Ground-state bootstrap of three planar rotors with dipole-like coupling

The angles φⱼ have period 2π, and nⱼ = −i ∂/∂φⱼ has no cut-off. H = n₁² + n₂² + n₃² + V, with
  V = 2 cos φ₁ − cos φ₂ − 3 cos(φ₁ + φ₃) − cos(φ₁ − φ₃) − 3 cos(φ₂ + φ₃) − cos(φ₂ − φ₃).
Bound the ground energy E₀ on both sides.

Bounds, including derived ones, are rounded outwards (lower ones down, upper ones up). Gaps and growth factors come from the printed numbers.

The ground state is invariant under (φ₁, φ₂, φ₃) → (−φ₁, −φ₂, −φ₃). For an angle θ, write i[H, θ] = 2κm with [θ, m] = i, and V′ = i[m, V]. The stationarity of m sin tθ is the recursion 2κt⟨m cos tθ m⟩ = ⟨V′ sin tθ⟩ − ½κt³⟨cos tθ⟩. For instance, at t = 1:
  θ = φ₁ + φ₃: κ = 2, m = 0.5n₁ + 0.5n₃, V′ = −sin φ₁ + 3 sin(φ₁ + φ₃) + 1.5 sin(φ₂ + φ₃) − 0.5 sin(φ₂ − φ₃)
    ⟨m cos θ m⟩ = (6 − 2⟨cos φ₃⟩ + ⟨cos(φ₁ + φ₂)⟩ − 4⟨cos(φ₁ + φ₃)⟩ + 3⟨cos(φ₁ − φ₂)⟩ + 2⟨cos(2φ₁ + φ₃)⟩ − 6⟨cos(2φ₁ + 2φ₃)⟩ − 3⟨cos(φ₁ + φ₂ + 2φ₃)⟩ − ⟨cos(φ₁ − φ₂ + 2φ₃)⟩)/16
  θ = φ₁: κ = 1, m = n₁, V′ = −2 sin φ₁ + 3 sin(φ₁ + φ₃) + sin(φ₁ − φ₃)
    ⟨m cos θ m⟩ = −0.5 − 0.25⟨cos φ₁⟩ + ⟨cos φ₃⟩ + 0.5⟨cos 2φ₁⟩ − 0.75⟨cos(2φ₁ + φ₃)⟩ − 0.25⟨cos(2φ₁ − φ₃)⟩
  θ = φ₁ − φ₃: κ = 2, m = 0.5n₁ − 0.5n₃, V′ = −sin φ₁ + sin(φ₁ − φ₃) − 1.5 sin(φ₂ + φ₃) + 0.5 sin(φ₂ − φ₃)
    ⟨m cos θ m⟩ = (2 − 2⟨cos φ₃⟩ + 3⟨cos(φ₁ + φ₂)⟩ − 4⟨cos(φ₁ − φ₃)⟩ + ⟨cos(φ₁ − φ₂)⟩ + 2⟨cos(2φ₁ − φ₃)⟩ − 2⟨cos(2φ₁ − 2φ₃)⟩ − ⟨cos(φ₁ + φ₂ − 2φ₃)⟩ − 3⟨cos(φ₁ − φ₂ − 2φ₃)⟩)/16

For a real periodic F, H is the local energy ε = (H exp F)/exp F plus a positive form in the operators ∂ⱼ − ∂ⱼF. Take
  F = −0.3 cos φ₁ − 0.3 cos φ₂ + 0.7 cos(φ₁ + φ₃) + 0.4 cos(φ₁ − φ₃) + 0.5 cos(φ₂ + φ₃) + 0.1 cos(φ₂ − φ₃)
  ∂₁F = 0.3 sin φ₁ − 0.7 sin(φ₁ + φ₃) − 0.4 sin(φ₁ − φ₃)
  ∂₂F = 0.3 sin φ₂ − 0.5 sin(φ₂ + φ₃) − 0.1 sin(φ₂ − φ₃)
  ∂₃F = −0.7 sin(φ₁ + φ₃) + 0.4 sin(φ₁ − φ₃) − 0.5 sin(φ₂ + φ₃) + 0.1 sin(φ₂ − φ₃)
  ε = −1 + 1.7 cos φ₁ − 1.3 cos φ₂ + 0.51 cos φ₃ + 0.045 cos 2φ₁ − 0.27 cos(φ₁ + φ₂) − 1.6 cos(φ₁ + φ₃) − 0.2 cos(φ₁ − φ₃) − 0.39 cos(φ₁ − φ₂) + 0.045 cos 2φ₂ − 2 cos(φ₂ + φ₃) − 0.8 cos(φ₂ − φ₃) − 0.21 cos(2φ₁ + φ₃) − 0.12 cos(2φ₁ − φ₃) − 0.15 cos(2φ₂ + φ₃) − 0.03 cos(2φ₂ − φ₃) + 0.49 cos(2φ₁ + 2φ₃) + 0.16 cos(2φ₁ − 2φ₃) + 0.35 cos(φ₁ + φ₂ + 2φ₃) + 0.04 cos(φ₁ + φ₂ − 2φ₃) + 0.07 cos(φ₁ − φ₂ + 2φ₃) + 0.2 cos(φ₁ − φ₂ − 2φ₃) + 0.25 cos(2φ₂ + 2φ₃) + 0.01 cos(2φ₂ − 2φ₃)
A sum of squares proves ε ≥ −5.29, so E₀ ≥ −5.29.

At level L, an operator O combines products of up to L of V's exponentials, and of up to L − 1 with one nⱼ. Every state has ⟨O†O⟩ ≥ 0, and the ground state is stationary and has ⟨O†[H, O]⟩ ≥ 0 too. The least and greatest ⟨H⟩ that they allow bound E₀, by exactly checked semidefinite duals. The gap is from the lower bound to the best trial energy, relative to the zero-point energy, E₀ − min V ≈ 4.45.

L | operators | lower, from ⟨O†O⟩ alone | lower | upper | gap | seconds
1 | 16 | −5.00 | −4.89 | none | 0.077 | 0.1
2 | 96 | −4.566 | −4.5532 | −2.28 | 0.0014 | 27

Trial states give E₀ ≤ −4.43 (a product state) and E₀ ≤ −4.5469 (all |nⱼ| ≤ 9). With constraints left out at level 2:

restriction | lower | distance from the best trial energy grows by
only multiples of one term's angle | −4.563 | ×2.6
no product of two exponentials | −4.589 | ×6.7
no new operator uses φ₁ + φ₃ | −4.5569 | ×1.6

The constraints bound other means too. The last two columns are uncertified.

mean of | certified at level 2, with ⟨H⟩ ≤ the trial energy | an optimum of ⟨O†O⟩ ≥ 0 at level 1 | product state
cos(φ₁ − φ₃) | [0.656, 0.669] | 0.68 | 0.73
cos(φ₁ + φ₃) | [0.7486, 0.7557] | 0.75 | 0.73
cos(φ₂ − φ₃) | [0.553, 0.570] | 0.61 | 0.66
cos(φ₂ + φ₃) | [0.699, 0.714] | 0.72 | 0.66

O = −0.3 sin φ₁ − sin φ₂ − 0.2 sin(φ₁ + φ₃) + 0.1 sin(φ₁ − φ₃) − 0.1 sin(φ₂ + φ₃) − 0.1 sin(φ₂ − φ₃) has zero mean, ⟨O[H, O]⟩ ≤ 0.559 and ⟨O²⟩ ≥ 0.307, so E₁ − E₀ ≤ 1.821 (diagonalization gives 1.506). Second-order perturbation theory gives −7.50, which is provably too low. The harmonic approximation min V + ½Σω, with min V ≈ −9 and ω ≈ 2.08, 3.21, 4.40, gives −4.155, which is provably too high.